Ground-state bootstrap of an anharmonic well in a magnetic field

A spinless particle of unit mass and charge moves in ℝ², with ħ = 1, in a uniform field B = 2 across the plane. H = ½(p − A)² + V, with A = ½B(−y, x) and
  V = 0.25(x² − 1)² + y² + 3x²y².
Bound the ground energy E₀ on both sides.

Bounds, including those on trial energies, are rounded outwards (lower ones down, upper ones up). Widths, growth factors and percentages come from the printed numbers, and keep two significant digits.

Expanded,
  H = 0.5p_x² + 0.5p_y² − xp_y + yp_x + 0.25x⁴ + 3x²y² + 1.5y² + 0.25.
Means are averaged over the symmetries (x, y) → (−x, −y); y → −y with complex conjugation. The equations of motion are
  i[H, x] = p_x + y
  i[H, y] = p_y − x
  i[H, p_x] = p_y − x³ − 6xy²
  i[H, p_y] = −p_x − 6x²y − 3y
and stationarity gives
  O = xy: ⟨xp_y⟩ + ⟨yp_x⟩ − ⟨x²⟩ + ⟨y²⟩ = 0
  O = xp_x: ⟨p_x²⟩ + ⟨xp_y⟩ + ⟨yp_x⟩ − ⟨x⁴⟩ − 6⟨x²y²⟩ = 0
  O = yp_y: ⟨p_y²⟩ − ⟨xp_y⟩ − ⟨yp_x⟩ − 6⟨x²y²⟩ − 3⟨y²⟩ = 0
No operator lowers the ground energy, so ⟨O†[H, O]⟩ ≥ 0:
  O = x − iy: −⟨xp_y⟩ + ⟨yp_x⟩ + ⟨x²⟩ + ⟨y²⟩ + 1 ≥ 0
  O = p_x + ip_y: −⟨p_x²⟩ − ⟨p_y²⟩ + ⟨x³p_y⟩ − 6⟨x²yp_x⟩ + 6⟨xy²p_y⟩ − 3⟨yp_x⟩ + 4.5⟨x²⟩ + 3⟨y²⟩ + 1.5 ≥ 0
  O = p_x − ip_y: ⟨p_x²⟩ + ⟨p_y²⟩ − ⟨x³p_y⟩ + 6⟨x²yp_x⟩ − 6⟨xy²p_y⟩ + 3⟨yp_x⟩ + 4.5⟨x²⟩ + 3⟨y²⟩ + 1.5 ≥ 0
  O = p_x − ix: −⟨p_x²⟩ + ⟨xp_y⟩ − ⟨yp_x⟩ − ⟨x⁴⟩ − 6⟨x²y²⟩ + 1.5⟨x²⟩ + 3⟨y²⟩ + 0.5 ≥ 0
  O = p_y − iy: −⟨p_y²⟩ + ⟨xp_y⟩ − ⟨yp_x⟩ − 6⟨x²y²⟩ + 3⟨x²⟩ − 3⟨y²⟩ + 2 ≥ 0
Products of x and p are Weyl-ordered.

The lowest Landau level and V ≥ 0 give E₀ ≥ 1. With mixed moments, H equals 1.23 + 3x²y² + Σ v†Gv, where the positive pivots of G's Gaussian elimination show that it is a sum of squares:
  v = (x², 1), G = [0.25, −0.274; −0.274, 0.333], pivots ≈ 0.25, 0.033
    v†Gv = 0.25x⁴ − 0.548x² + 0.333
  v = (p_y, ip_x, iy, x), G = [0.5, −0.379, −0.837, −0.5; −0.379, 0.5, 0.5, 0.476; −0.837, 0.5, 1.5, 0.776; −0.5, 0.476, 0.776, 0.548], pivots ≈ 0.50, 0.21, 0.014, 0.0038
    v†Gv = 0.5p_x² + 0.5p_y² − xp_y + yp_x + 0.548x² + 1.5y² − 1.313
So E₀ ≥ 1.23.

By themselves, squares O†O with O above weight 2 add nothing, since their leading terms can't cancel. They count in the rows that impose both ⟨O†O⟩ ≥ 0 and ⟨O†[H, O]⟩ ≥ 0. The weights are 1 for x and y and 2 for each momentum. The table has the least and greatest ⟨H⟩ that the constraints allow, for all O up to a weight, from exactly checked semidefinite duals. The width between them is relative to E₀ − min V ≈ 1.78.

constraints | free moments | lower | upper | width | seconds
squares only | 9 | 1.27 | none | — | 0.05
both, weight 2 | 7 | 1.27 | 2.92 | 0.93 | 0.1
both, weight 3 | 15 | 1.7789 | 1.855 | 0.043 | 0.2
both, weight 4 | 24 | 1.784202 | 1.7863 | 0.0012 | 0.4
both, weight 5 | 39 | 1.78425261 | 1.784264 | 6.4×10⁻⁶ | 1
both, weight 6 | 55 | 1.78425300 | 1.78425310 | 5.6×10⁻⁸ | 5

A trial state with 46 oscillator states a mode gives E₀ ≤ 1.78425302. With constraints left out at weight 4, each bound's distance from the opposite end of the best interval, [1.78425300, 1.78425302], grows by the factor in brackets:

restriction | lower | upper
momenta appear in no product | 1.764 (×400) | 2.59 (×390)
no product of two momenta | 1.78368 (×11) | 1.7875 (×1.6)
no O above weight 2 mixes variables | 1.734 (×980) | 2.00 (×110)
⟨O†[H, O]⟩ ≥ 0 only to weight 3, stationarity kept | 1.7789 (×100) | 1.855 (×35)
⟨O†O⟩ only to weight 3 | 1.7813 (×58) | 1.808 (×12)

With ⟨H⟩ at most the trial state's energy, the constraints bound other means, beside uncertified values.

mean of | certified at weight 4 | an optimum with squares only
L = xp_y − yp_x | [0.05988, 0.06024] | 0.56
x² + y² | [0.60780, 0.60831] | 1.32
x² − y² | [0.17798, 0.17832] | 0.86
(x² + y²)² | [0.72287, 0.72369] | not fixed

The trial states (x + iy)ᵐ exp(−(x² + y²)/4v) have energies
  m = 0: 0.25/v + 0.25 + 1.5v + 3.75v² ≤ 1.855 at v = 0.27
  m = 1: 0.5/v − 0.75 + 3v + 11.25v² ≤ 2.702 at v = 0.24
At B = 0, weight 4 and a trial state put the ground energy in [1.491415, 1.491511], so the diamagnetic shift is in [0.2927420, 0.2928381]. Keeping the zero-field state adds B²⟨x² + y²⟩/8 ≈ 0.3423, which is 17% above the shift's upper bound. In other fields, at weight 4:

B | E₀ | ⟨xp_y − yp_x⟩
1 | [1.5684, 1.5706] | [0.0280, 0.0299]
3 | [2.1034, 2.1050] | [0.0950, 0.0989]
4 | [2.4900, 2.4912] | [0.1403, 0.1444]